Three-photon Rabi model with a Kerr term: fifth level of a sector

A doublet (σz = ±1, σ₊ = σ₋† = |↑⟩⟨↓|) couples to an untruncated oscillator a. In units of a's quantum,
H = a†a + 0.25σz + 0.05a†²a² + 0.1(a³ + a†³)(σ₊ + σ₋).
Enclose the fifth-lowest eigenvalue E among the states that H connects to |0,↓⟩ (no quanta).

Bounds are rounded outwards (lower ones down, upper ones up). Gaps come from the printed numbers.

a³σ₊ annihilates |0,↓⟩, and a†³σ₊ and a†³σ₋ alternately generate |0,↓⟩, |3,↑⟩, |6,↓⟩, |9,↑⟩, |12,↓⟩, …. In this chain d(n) = ⟨n|H|n⟩ and β(n) = ⟨n−1|H|n⟩², counting sites from 0.
|6j,↓⟩: d(2j) = 6j − 0.25 + 0.05(6j)(6j−1) = 1.8j² + 5.7j − 0.25, β(2j) = 0.01(6j)(6j−1)(6j−2).
|6j+3,↑⟩: d(2j+1) = (6j+3) + 0.25 + 0.05(6j+3)(6j+2) = 1.8j² + 7.5j + 3.55, β(2j+1) = 0.01(6j+3)(6j+2)(6j+1).
Thus d = −0.25, 3.55, 7.25, 12.85, 18.35, 25.75, 33.05, 42.25, … and β = 0, 0.06, 1.2, 5.04, 13.2, 27.3, 48.96, 79.8, ….

For any weight q > 0, a link can lower the energy by at most qψ(n)² + (β/q)ψ(n−1)², by a completed square. So H ≥ diag R, with R(n) = d(n) − q(n) − β(n+1)/q(n+1) and q(0) = 0. For the tail, q(2j) = 0.032(6j)(6j−1) and q(2j+1) = 0.032(6j+3)(6j+2) give
R(2j) = 1.8j² + 5.7j − 0.25 − 0.032(6j)(6j−1) − 0.3125(6j+1) = 0.648j² + 4.017j − 0.5625,
R(2j+1) = 1.8j² + 7.5j + 3.55 − 0.032(6j+3)(6j+2) − 0.3125(6j+4) = 0.648j² + 4.665j + 2.108.
Beyond site 10, R(n) ≥ R(11) = 41.633 ≥ x = 16.798, so there the pivots of H − x, eliminated inwards by p(n) = d(n) − x − β(n+1)/p(n+1), are at least q(n). From q(11) = 33.792, rounding down:
p(10): 56.452 − 327.36/33.792 → 46.764
p(9): 45.552 − 243.6/46.764 → 40.342
p(8): 34.552 − 175.5/40.342 → 30.201
p(7): 25.452 − 121.44/30.201 → 21.43
p(6): 16.252 − 79.8/21.43 → 12.528
p(5): 8.952 − 48.96/12.528 → 5.043
p(4): 1.552 − 27.3/5.043 → −3.862
p(3): −3.948 + 13.2/3.862 → −0.531
p(2): −9.548 + 5.04/0.531 → −0.057
p(1): −13.248 + 1.2/0.057 → 7.804
p(0): −17.048 − 0.06/7.804 → −17.056
With four negative pivots, Sylvester's law of inertia allows at most four levels below x, so E ≥ 16.798.

Cutting the chain after site 10 can only raise each level (Ritz). At x = 16.801, rounding up:
p(10): 56.449 → 56.449
p(9): 45.549 − 243.6/56.449 → 41.234
p(8): 34.549 − 175.5/41.234 → 30.293
p(7): 25.449 − 121.44/30.293 → 21.441
p(6): 16.249 − 79.8/21.441 → 12.528
p(5): 8.949 − 48.96/12.528 → 5.041
p(4): 1.549 − 27.3/5.041 → −3.866
p(3): −3.951 + 13.2/3.866 → −0.536
p(2): −9.551 + 5.04/0.536 → −0.148
p(1): −13.251 + 1.2/0.148 → −5.142
p(0): −17.051 + 0.06/5.142 → −17.039
Five are negative, so E < 16.801.

Likewise, with more digits and enough sites to converge, for levels 1 to 6:
level | uncoupled | lower | upper
1 | −0.25 | −0.2665 | −0.2664
2 | 3.55 | 3.2194 | 3.2195
3 | 7.25 | 6.6193 | 6.6194
4 | 12.85 | 11.3307 | 11.3308
5 | 18.35 | 16.7994 | 16.7995
6 | 25.75 | 22.9688 | 22.9689
Levels 2 and 3 stay at least 3.39 apart.

Levels 4 to 6 have the mean spacing D ≈ 5.82. Each row is a separate certificate, whose pivots keep more digits than the worked ones.
last site kept | lower (pivots) | upper (chain cut there) | gap/D | time
4 | 14.03 (tail) | 20.24 | 1.1 | 5 ms
5 | 16.42 | 17.84 | 0.24 | 7 ms
7 | 16.74 | 16.86 | 0.021 | 5 ms
9 | 16.7984 | 16.8004 | 3.4e-4 | 5 ms
12 | 16.7994456 | 16.7994471 | 2.6e-7 | 6 ms
14 | 16.7994463796 | 16.7994463869 | 1.3e-9 | 9 ms
(tail): set by the least R further out.

The uncertified eigenvector's largest weights are 31% on |9,↑⟩, 29% on |15,↑⟩ and 27% on |12,↓⟩, with ⟨a†a⟩ ≈ 12.6 and ⟨σz⟩ ≈ 0.234.